Testing second-order perturbation theory for a linear rotor in an axial field

A linear rotor has H = L² + V with V = cos θ − 6 cos²θ, in units of its rotational constant. E₀ is its lowest energy with L_z = 2. Let C be the energy through second order in P = V. First order is too high and the second-order term is negative, which suggests E₀ ≥ C. Prove or refute this.

Bounds are rounded outwards (lower ones down, upper ones up), and in the proof C is rounded towards E₀. Gaps and percentages come from the rounded numbers as printed.

Writing ψ = f(θ) sin²θ e^(2iϕ) turns H into −∇² + V on f, where ∇²f = f″ + 5f′ cot θ, with weight sin⁵θ, and V gains the constant 6. With c = cos θ ∈ [−1, 1] and the constant 6 included, V = −6c² + c + 6.

Without P = c − 6c² the state is φ = 1, at energy 6. Averaging over the normalized measure, ⟨cⁿ⁺²⟩/⟨cⁿ⟩ = (n + 1)/(n + 7) and odd moments vanish, so ⟨c²⟩ = 1/7 and ⟨c⁴⟩ = 1/21. Then the first order is ⟨−6c² + c⟩ = −6/7. The correction gφ solves −∇²g = 6c² − c − 6/7, and matching powers gives g = 3c²/7 − c/6. The second order is
  ⟨g(P + 6/7)⟩ = ⟨−18c⁴/7 + 10c³/7 + 59c²/294 − c/7⟩ = −6/49 + 59/2058 = −193/2058
so C = 6 − 6/7 − 193/2058 = 10391/2058 > 5.049.

Take f = 1 − c/4 + c²/2, so that f′ = (1/4 − c) sin θ. Averaging over the normalized measure, ⟨cⁿ⁺²⟩/⟨cⁿ⟩ = (n + 1)/(n + 7) and odd moments vanish, so ⟨c²⟩ = 1/7, ⟨c⁴⟩ = 1/21 and ⟨c⁶⟩ = 5/231. Then
  norm = ⟨c⁴/4 − c³/4 + 17c²/16 − c/2 + 1⟩ = 1/84 + 17/112 + 1 = 391/336
  kinetic = ⟨−c⁴ + c³/2 + 15c²/16 − c/2 + 1/16⟩ = −1/21 + 15/112 + 1/16 = 25/168
  potential = ⟨−3c⁶/2 + 7c⁵/4 − 41c⁴/8 + 41c³/16 − c²/8 − 2c + 6⟩ = −5/154 − 41/168 − 1/56 + 6 = 1318/231
and E₀ ≤ (25/168 + 1318/231)/(391/336) = 21638/4301 < 5.031. That is less than C, so the claim is false.

A valid lower bound. For real W(θ), integrating ‖f′ + Wf‖² by parts gives H = A†A + U, with A = d/dθ + W and U = V + div W − W², where div W = W′ + 5W cot θ. As A†A ≥ 0, E₀ ≥ inf U, and a number lies under U if the difference can be written with no negative term. With W = (bc + a) sin θ, U = b²c⁴ + 2abc³ + (a² − b² + 7b − 6)c² + (−2ab + 6a + 1)c − a² − b + 6, and inf U is largest near a = −0.220 and b = 0.928. For W = (15c/16 − 7/32) sin θ,
  div W = 105c²/16 − 21c/16 − 15/16 and W² = −225c⁴/256 + 105c³/256 + 851c²/1024 − 105c/256 + 49/1024
  U = 225c⁴/256 − 105c³/256 − 275c²/1024 + 25c/256 + 5135/1024
  U − 199/40 = (225/256)(c² − 7c/30 − 1/5)² + (9/256)(c + 2/9)² + 127/46080 ≥ 0
so E₀ ≥ 199/40 = 4.975.

So 4.975 ≤ E₀ ≤ 5.031, a gap of 0.47% of the height above the bottom of the well (12.0). Numerically (uncertified) E₀ ≈ 5.0293. On the same scale the lower bound misses it by 0.45%, and the upper by 0.014%. C ≈ 5.0491 lies above the numerical E₀ by 0.17% of that scale.